Li₄H¹²⁺ as a trigonal bipyramid: a lower bound from the local energy of a combination of Slater functions

An electron moves around these fixed nuclei, with positions (x, y, z) in bohr:
  1: charge 1 at (0.358, 0, 0)
  2: charge 3 at (−0.075, 0.25, 0)
  3: charge 3 at (−0.075, −0.25, 0)
  4: charge 3 at (0.069, 0, 0.41)
  5: charge 3 at (0.069, 0, −0.41)
E is the ground-state energy. In atomic units, without the constant repulsion between the nuclei, H = −∇²/2 + V, where V is the sum over the nuclei of −(charge)/(distance from the nucleus). Write Δ for ∇².
A variational calculation with many Gaussians gives E ≈ −26.64 (computed). The task is to prove a lower bound without a basis set.

Terms that are alike share a coefficient, and are written as sums:
  Σ is over all the nuclei
  Σ_A is over nucleus 1
  Σ_B is over nuclei 2 and 3
  Σ_C is over nuclei 4 and 5
  Σ_K is over the pairs (1, 2) and (1, 3), 0.50 apart
  Σ_L is over the pairs (1, 4) and (1, 5), 0.50 apart
  Σ_M is over the pair (2, 3), 0.50 apart
  Σ_N is over the pairs (2, 4), (2, 5), (3, 4) and (3, 5), 0.50 apart
  Σ_T is over the triple (1, 2, 3)
Inside a sum, a, b and d are the electron's distances from the first, second and third nucleus. So |∇a| = 1 and Δa = 2/a, and c = ∇a·∇b is the cosine of the angle between the directions to the two nuclei. Also r² = x² + y² + z².

For a positive function P, which may have cusps but no kink across a surface, the local energy of φ = P is
  W = Hφ/φ = V − ΔP/(2P).
For any state ψ, integration by parts gives ⟨ψ|H − W|ψ⟩ = ∫|∇ψ − ψ∇φ/φ|²/2 ≥ 0, so E ≥ inf W (Barta's inequality). If P is a linear combination of fixed functions, W ≥ a given bound is one linear constraint on the coefficients for each point, so the best bound comes from linear programs, and needs no integrals. Only a few constraints are active. Adding a multiple of f to P changes W at the rate ((V − W)f − Δf/2)/P. The sum of these rates, weighted by the active constraints' Lagrange multipliers, is the rate at which the best bound starts to change, so it gives the coefficient's sign. The exception is an f that outgrows P far away, as a negative coefficient would then make P negative. Limits are for ε → 0⁺. Where W diverges, the constraint is that its leading coefficient is not negative, and the rates are those of that coefficient. The rates use the printed coefficients. Multipliers and optimized values are only computed. The multipliers add up to 1, apart from those where W diverges, and negligible ones are left out. “Proved” means that P > 0 and W ≥ the bound were verified for all configurations by interval arithmetic on boxes, with 1/r as a coordinate far away, and with each pole bounded through its coefficient. Proved bounds are rounded down, and the gaps and their percentages come from the bounds and E as printed.

Far away, W tends to −k²/2 if P falls off as exp(−kr), so the bound can only approach E if k ≤ √(−2E) ≈ 7.30. Start with equal orbitals on all the nuclei, P = Σ(exp(−6.6a)). At a nucleus, W has a pole with coefficient 6.6/P minus the charge. For one nucleus of each kind:
  nucleus 1: P ≈ 1.147, coefficient 4.754
  nucleus 2: P ≈ 1.147, coefficient 2.754
  nucleus 4: P ≈ 1.114, coefficient 2.925
No pole is negative, and E ≥ −40 is proved, which leaves a gap of 13 to the computed E. W is lowest at (0.02, 0, 0), 0.27 from nuclei 2 and 3, which is constraint (1).

Each new term comes from a scan of simple ones, with exponents and constants sized from the variational calculation. Every candidate in turn is added, with all the coefficients roughly optimized, and is set aside if that fails or makes them very large. One of the rest is picked by how close its bound comes to the computed E, with a penalty for a long formula. The other candidates shown are sampled afterwards, favouring those that gain, but leaving out any that beat it or nearly tie. Pairs of the candidates shown are tried too, though some may be skipped. A pair is kept only if it looks clearly better than those tried that include the term picked and have no tiny coefficient. The search also tries dropping a term that it added earlier. These tries are reported only when they are adopted.

Round 1. About 140 candidates are tried for a term βf, including these:
  f = Σ_C(a exp(−20a)), Δf = Σ_C((2/a − 80 + 400a) exp(−20a)).
  f = Σ_B(a exp(−6.6a)), Δf = Σ_B((2/a − 26.4 + 43.56a) exp(−6.6a)). It outgrows P far away, so β ≥ 0.
  f = exp(−6.6√(0.1 + r²)), Δf = (43.56r²/(0.1 + r²) + 6.6r²/((0.1 + r²)√(0.1 + r²)) − 19.8/√(0.1 + r²)) exp(−6.6√(0.1 + r²)).
  f = exp(−10√(0.3 + r²)), Δf = (100r²/(0.3 + r²) + 10r²/((0.3 + r²)√(0.3 + r²)) − 30/√(0.3 + r²)) exp(−10√(0.3 + r²)).
With all the coefficients optimized again:
  f | rate at (1) | best β | bound
  Σ_C(a exp(−20a)) | −0.040 | −10 | −39.5
  Σ_B(a exp(−6.6a)) | 2.1 | 3.0 | −35.9
  exp(−6.6√(0.1 + r²)) | 6.6 | 8.9 | −31.2
  exp(−10√(0.3 + r²)) | 0.20 | 130 | −31.3
Keep exp(−6.6√(0.1 + r²)), so that P = Σ(exp(−6.6a)) + β exp(−6.6√(0.1 + r²)).
With β = 9, E ≥ −31.2 is proved, which leaves a gap of 4.6.
At the optimum, the active constraint is:
  (1) (0.05, 0.1, 0.28), 0.17 from nucleus 4: multiplier 1

Round 2. About 130 candidates are tried for a term γf, including these:
  f = Σ_B(a exp(−10a)), Δf = Σ_B((2/a − 40 + 100a) exp(−10a)).
  f = Σ_N(exp(−3.3a − 3.3b)), Δf = Σ_N((−6.6/a − 6.6/b + 21.78(1 + c)) exp(−3.3a − 3.3b)).
  f = Σ_N(exp(−5a − 5b)), Δf = Σ_N((−10/a − 10/b + 50 + 50c) exp(−5a − 5b)).
  f = Σ_A(exp(−10a)), Δf = Σ_A((100 − 20/a) exp(−10a)).
With all the coefficients optimized again:
  f | rate at (1) | best γ | bound
  Σ_B(a exp(−10a)) | −0.18 | −1.9 | −30.9
  Σ_N(exp(−3.3a − 3.3b)) | 3.8 | 4.4 | −29.0
  Σ_N(exp(−5a − 5b)) | 2.7 | 0.95 | −30.4
  Σ_A(exp(−10a)) | −0.46 | −0.56 | −31.0
Keep Σ_N(exp(−3.3a − 3.3b)), so that P = Σ(exp(−6.6a)) + β exp(−6.6√(0.1 + r²)) + γ Σ_N(exp(−3.3a − 3.3b)).
With γ = 4 and β = 10, E ≥ −29.1 is proved, which leaves a gap of 2.5.
At the optimum, the active constraints are:
  (1) (0.31, 0, 0.27), 0.27 from nucleus 1: multiplier 0.91
  (2) (−0.17, 0.19, 0), 0.11 from nucleus 2: multiplier 0.09

Round 3. So far k = 6.6. Try other values in P = Σ(exp(−ka)) + β exp(−k√(0.1 + r²)) + γ Σ_N(exp(−0.5ka − 0.5kb)), optimizing the coefficients for each:
  k = 5.2: −32.09
  k = 5.8: −30.11
  k = 6.3: −28.83
  k = 6.6: −29.00
  k = 6.8: −29.46
  k = 7.2: −30.82
Keep k = 6.3, so that P = Σ(exp(−6.3a)) + β exp(−6.3√(0.1 + r²)) + γ Σ_N(exp(−3.15a − 3.15b)).
With γ = 2 and β = 6, E ≥ −28.9 is proved, which leaves a gap of 2.3.
At the optimum, the active constraints are:
  (1) (−0.113, 0.146, 0), 0.11 from nucleus 2: multiplier 0.5
  (2) (0.23, 0, 0.23), 0.24 from nucleus 4: multiplier 0.5

Round 4. About 130 candidates are tried for a term δf, including these:
  f = Σ_N(exp(−6.3b)/(0.3 + a)), Δf = Σ_N((−12.6/(b(0.3 + a)) + 39.69/(0.3 + a) − 2/(a(0.3 + a)²) + 12.6c/(0.3 + a)² + 2/(0.3 + a)³) exp(−6.3b)).
  f = Σ_K(exp(−3.15a − 3.15b)/(a + b)), Δf = Σ_K((−6.3/(a(a + b)) − 6.3/(b(a + b)) + 19.845(1 + c)/(a + b) − 2/(a(a + b)²) − 2/(b(a + b)²) + 12.6(1 + c)/(a + b)² + 4(1 + c)/(a + b)³) exp(−3.15a − 3.15b)).
  f = Σ_A(a² exp(−20a)), Δf = Σ_A((6 − 120a + 400a²) exp(−20a)).
  f = Σ_M(exp(−6.3b)/(0.3 + a) + exp(−6.3a)/(0.3 + b)), Δf = Σ_M((−12.6/(a(0.3 + b)) + 39.69/(0.3 + b) − 2/(b(0.3 + b)²) + 12.6c/(0.3 + b)² + 2/(0.3 + b)³) exp(−6.3a) + (−12.6/(b(0.3 + a)) + 39.69/(0.3 + a) − 2/(a(0.3 + a)²) + 12.6c/(0.3 + a)² + 2/(0.3 + a)³) exp(−6.3b)).
  f = Σ_L(exp(−1.26a − 5.04b)), Δf = Σ_L((−2.52/a − 10.08/b + 1.5876(17 + 8c)) exp(−1.26a − 5.04b)).
  f = Σ_L((a − b) exp(−6.3a)), Δf = Σ_L((2/a − 12.6(a − b)/a − 2/b + 12.6(c − 1) + 39.69(a − b)) exp(−6.3a)).
With all the coefficients optimized again:
  f | rates at (1), (2) | weighted sum | best δ | bound
  Σ_N(exp(−6.3b)/(0.3 + a)) | −2.9, 0.14 | −1.4 | −0.26 | −28.55
  Σ_K(exp(−3.15a − 3.15b)/(a + b)) | −0.25, −0.60 | −0.43 | no gain (meaning under about 1% of what is left to gain)
  Σ_A(a² exp(−20a)) | −0.00063, −0.0051 | −0.0029 | −56 | −28.68
  Σ_M(exp(−6.3b)/(0.3 + a) + exp(−6.3a)/(0.3 + b)) | 8.9, −1.4 | 3.8 | 0.25 | −28.62
  Σ_L(exp(−1.26a − 5.04b)) | −1.1, 1.8 | 0.35 | no gain
  Σ_L((a − b) exp(−6.3a)) | 0.12, 1.7 | 0.91 | 0.64 | −28.37
Keep Σ_L((a − b) exp(−6.3a)), so that P = Σ(exp(−6.3a)) + β exp(−6.3√(0.1 + r²)) + γ Σ_N(exp(−3.15a − 3.15b)) + δ Σ_L((a − b) exp(−6.3a)).
With δ = 0.64, γ = 1 and β = 5, E ≥ −28.4 is proved, which leaves a gap of 1.8.
At the optimum, the active constraints are:
  (1) (−0.09, 0.14, 0), 0.11 from nucleus 2: multiplier 0.74
  (2) (0.12, 0.2, 0.21), 0.29 from nuclei 2 and 4: multiplier 0.25
  (3) (0.1, 0.24, 0), 0.18 from nucleus 2: multiplier 0.01
  (4) (0.358 + ε, 0, 0), on nucleus 1: the coefficient of 1/ε in W, multiplier 0.05

Round 5. About 130 candidates are tried for a term ηf, including these:
  f = Σ_T((a + b + d) exp(−2.1a − 2.1b − 2.1d)). It outgrows P far away, so η ≥ 0.
  f = Σ_C(exp(−6.3a)/(1 + a)), Δf = Σ_C((−12.6/(a(1 + a)) + 39.69/(1 + a) − 2/(a(1 + a)²) + 12.6/(1 + a)² + 2/(1 + a)³) exp(−6.3a)).
  f = Σ_K(exp(−3.15a − 6.3b)), Δf = Σ_K((−6.3/a − 12.6/b + 9.9225(5 + 4c)) exp(−3.15a − 6.3b)).
With all the coefficients optimized again:
  f | rates at (1), (2), (3), (4) | weighted sum | best η | bound
  Σ_T((a + b + d) exp(−2.1a − 2.1b − 2.1d)) | −0.50, 0.26, 0.13, 0.0089 | −0.30 | no gain
  Σ_C(exp(−6.3a)/(1 + a)) | −1.3, −0.88, −1.0, −0.062 | −1.2 | −0.48 | −28.05
  Σ_K(exp(−3.15a − 6.3b)) | 1.0, −0.082, 2.0, 0.19 | 0.75 | 0.28 | −28.30
Keep Σ_C(exp(−6.3a)/(1 + a)), so that P = Σ(exp(−6.3a)) + β exp(−6.3√(0.1 + r²)) + γ Σ_N(exp(−3.15a − 3.15b)) + δ Σ_L((a − b) exp(−6.3a)) + η Σ_C(exp(−6.3a)/(1 + a)).
With η = −0.5, δ = 0.64, γ = 1.4 and β = 4.78, E ≥ −28.08 is proved, which leaves a gap of 1.4.
At the optimum, the active constraints are:
  (1) (−0.166, 0.134, 0), 0.15 from nucleus 2: multiplier 0.64
  (2) (0.17, 0, 0.28), 0.16 from nucleus 4: multiplier 0.36
  (3) (0.358 + ε, 0, 0), on nucleus 1: the coefficient of 1/ε in W, multiplier 0.094

Round 6. About 130 candidates are tried for a term ζf, including these:
  f = r² exp(−6.3√(0.1 + r²)), Δf = (6 + 39.69r⁴/(0.1 + r²) + 6.3r⁴/((0.1 + r²)√(0.1 + r²)) − 44.1r²/√(0.1 + r²)) exp(−6.3√(0.1 + r²)). It outgrows P far away, so ζ ≥ 0.
  f = exp(−10√(0.1 + r²)), Δf = (100r²/(0.1 + r²) + 10r²/((0.1 + r²)√(0.1 + r²)) − 30/√(0.1 + r²)) exp(−10√(0.1 + r²)).
  f = Σ_L(exp(−10a − 10b)), Δf = Σ_L((−20/a − 20/b + 200 + 200c) exp(−10a − 10b)).
  f = exp(−10√(0.3 + r²)).
With all the coefficients optimized again:
  f | rates at (1), (2), (3) | weighted sum | best ζ | bound
  r² exp(−6.3√(0.1 + r²)) | −0.082, −0.022, −0.0065 | −0.061 | no gain
  exp(−10√(0.1 + r²)) | 0.080, −0.084, −0.0086 | 0.020 | no gain
  Σ_L(exp(−10a − 10b)) | −0.0054, 0.44, 0.12 | 0.17 | 2.5 | −27.88
  exp(−10√(0.3 + r²)) | 0.0070, −0.0037, −0.0015 | 0.0030 | 95 | −27.83
Keep exp(−10√(0.3 + r²)), so that P = Σ(exp(−6.3a)) + β exp(−6.3√(0.1 + r²)) + γ Σ_N(exp(−3.15a − 3.15b)) + δ Σ_L((a − b) exp(−6.3a)) + η Σ_C(exp(−6.3a)/(1 + a)) + ζ exp(−10√(0.3 + r²)).
With ζ = 100, η = −0.5, δ = 0.63, γ = 1.6 and β = 2, E ≥ −27.86 is proved, which leaves a gap of 1.2.

So far, P = Σ(exp(−6.3a)) + 2 exp(−6.3√(0.1 + r²)) + 1.6 Σ_N(exp(−3.15a − 3.15b)) + 0.63 Σ_L((a − b) exp(−6.3a)) − 0.5 Σ_C(exp(−6.3a)/(1 + a)) + 100 exp(−10√(0.3 + r²))
gives E ≥ −27.86. The gap is 4.6% of the binding energy, −E.

The search went further. Those steps are left out, as each gained little or was not proved, but they did lead to a better bound. The best one proved is E ≥ −27.74, which leaves a gap of 1.1, and comes from
  P = Σ(exp(−6.3a)) + 2.6 exp(−6.3√(0.1 + r²)) + 1.3 Σ_N(exp(−3.15a − 3.15b)) + 0.94 Σ_L((a − b) exp(−6.3a)) − 0.5 Σ_C(exp(−6.3a)/(1 + a)) + 80 exp(−10√(0.3 + r²)) − 0.5 Σ_K((a² − b²) exp(−10a)).